Ground-state phase diagram of the Ising model on the square lattice of alternating rows

The infinite square lattice of alternating rows consists of the integer points (x, y), of type A for even y and B for odd y, with metric R² = x² + y². Each site has a spin σ = ±1, and H = Σ J σᵢσⱼ, counting each pair once, with couplings labelled by symmetry class.

class | R² | example | pairs per site
1 | 1 | (0,0) to (0,1), A–B | 1
1′ | 1 | (0,0) to (1,0), A–A | 1/2
1″ | 1 | (0,1) to (1,1), B–B | 1/2
3″ | 4 | (0,−1) to (0,1), B–B, ends share 1 class-1 neighbour | 1/2

Bound the ground-state energy per site, E₀, for all real J₁, J₁′, J₁″ and J₃″.

With spatial averages C = ⟨σᵢσⱼ⟩, the energy per site is E = J₁C₁ + (1/2)J₁′C₁′ + (1/2)J₁″C₁″ + (1/2)J₃″C₃″. An inequality that holds in every state of a small cluster can be averaged over all the cluster's symmetry images. That makes it a linear constraint on these moments in any configuration, periodic or not. Below, a, b, c, … are the values on a cluster's sites, in order, and brackets give the classes of their pairs.

On the straight row a (0,−1), b (0,0), c (0,1) [ab, bc in class 1; ac in 3″], ⟨(a−b+c)²⟩ = 3 − 4C₁ + 2C₃″ ≥ 1, as the sum is odd, so L₁ = 1 − 2C₁ + C₃″ ≥ 0.
On the sites of L₁, (a+b+c)² ≥ 1 gives L₂ = 1 + 2C₁ + C₃″ ≥ 0.
On the square a (1,0), b (0,0), c (0,1), d (1,1) [bc, da in 1; ab in 1′; cd in 1″], one of a = b, b = c, c ≠ d, d = a must fail. Their failure rates obey (1 − C₁′)/2 + 2(1 − C₁)/2 + (1 + C₁″)/2 ≥ 1, or L₃ = 2 − 2C₁ − C₁′ + C₁″ ≥ 0.
On the square a (1,0), b (1,1), c (0,1), d (0,0) [ab, cd in 1; da in 1′; bc in 1″], one of a = b, b = c, c = d, d ≠ a must fail. Their failure rates obey 2(1 − C₁)/2 + (1 − C₁″)/2 + (1 + C₁′)/2 ≥ 1, or L₄ = 2 − 2C₁ + C₁′ − C₁″ ≥ 0.
On the sites of L₃, one of a = b, b ≠ c, c ≠ d, d ≠ a must fail. Their failure rates obey (1 − C₁′)/2 + 2(1 + C₁)/2 + (1 + C₁″)/2 ≥ 1, or L₅ = 2 + 2C₁ − C₁′ + C₁″ ≥ 0.
On the sites of L₃, one of a ≠ b, b ≠ c, c = d, d ≠ a must fail. Their failure rates obey (1 + C₁′)/2 + 2(1 + C₁)/2 + (1 − C₁″)/2 ≥ 1, or L₆ = 2 + 2C₁ + C₁′ − C₁″ ≥ 0.

These, with the obvious 1 + C₁′ ≥ 0, 1 − C₁′ ≥ 0, 1 + C₁″ ≥ 0, 1 − C₁″ ≥ 0 and 1 − C₃″ ≥ 0, enclose a polytope with 10 vertices. As E is linear, its least value at a vertex bounds E₀ from below.

vertex | k with Lₖ = 0 | C₁ | C₁′ | C₁″ | C₃″ | E
I | 1, 3, 4 | 1 | 1 | 1 | 1 | (2J₁ + J₁′ + J₁″ + J₃″)/2
II | 2, 5, 6 | −1 | 1 | 1 | 1 | (J₁′ + J₁″ + J₃″ − 2J₁)/2
III | 1, 3, 4 | 1 | −1 | −1 | 1 | (2J₁ − J₁′ − J₁″ + J₃″)/2
IV | 1, 2 | 0 | 1 | 1 | −1 | (J₁′ + J₁″ − J₃″)/2
V | 3, 5 | 0 | 1 | −1 | 1 | (J₁′ − J₁″ + J₃″)/2
VI | 1, 2, 3, 5 | 0 | 1 | −1 | −1 | (J₁′ − J₁″ − J₃″)/2
VII | 4, 6 | 0 | −1 | 1 | 1 | (J₁″ + J₃″ − J₁′)/2
VIII | 1, 2 | 0 | −1 | −1 | −1 | (−J₁′ − J₁″ − J₃″)/2
IX | 2, 5, 6 | −1 | −1 | −1 | 1 | (J₃″ − 2J₁ − J₁′ − J₁″)/2
X | 1, 2, 4, 6 | 0 | −1 | 1 | −1 | (J₁″ − J₁′ − J₃″)/2

Periodic structures realize these:
I: σ = +1 everywhere.
II: σ = −1 on type A and σ = +1 on type B.
III: σ = −1 only where x ≡ 0 mod 2 (4-site cell).
IV: σ = +1 only where y ≡ 1 mod 4 (4-site cell).
V: σ = −1 only at (0,1), with periods (2,0), (0,2) (4-site cell).
VI: σ = −1 only where 2x + y ≡ 1 mod 4 (4-site cell).
VII: σ = −1 only where 2x + y ≡ 0 mod 4 (4-site cell).
VIII: σ = −1 only where 2x + y ≡ 0, 3 mod 4 (4-site cell).
IX: σ = −1 only where x + y ≡ 0 mod 2 (4-site cell).
X: σ = −1 only where 4x + y ≡ 0, 1, 2, 5 mod 8 (8-site cell).

As all 10 are realized, the bound is always exact. A realized vertex is a ground state wherever no adjacent vertex (in brackets) is lower, for example:
VIII: J₁ + J₃″ ≥ 0 (III), J₁′ ≥ 0 (VI), J₃″ ≥ J₁ (IX), J₁″ ≥ 0 (X).
IX: J₁′ + J₁″ ≥ 0 (II), J₁ ≥ 0 (III), J₁ + J₁′ ≥ 0 (V), J₁ + J₁′ ≥ J₃″ (VI), J₁ + J₁″ ≥ 0 (VII), J₁ ≥ J₃″ (VIII), J₁ + J₁″ ≥ J₃″ (X).
X: J₁ + J₁′ + J₃″ ≥ 0 (I), J₁′ + J₃″ ≥ J₁ (II), J₁ + J₃″ ≥ J₁″ (III), J₁′ ≥ 0 (IV), J₃″ ≥ 0 (VII), J₁″ ≤ 0 (VIII), J₃″ ≥ J₁ + J₁″ (IX).

The last table starts from the box in which each moment has its own range, and admits the Lₖ by cluster size. It counts the region's vertices and those that a structure realizes. The searches whose results were kept took 0.4 s.

inequalities | vertices | realized | relative volume
none | 16 | 4 | 2.40
up to 3 sites | 12 | 8 | 1.20
up to 4 sites | 10 | 10 | 1.00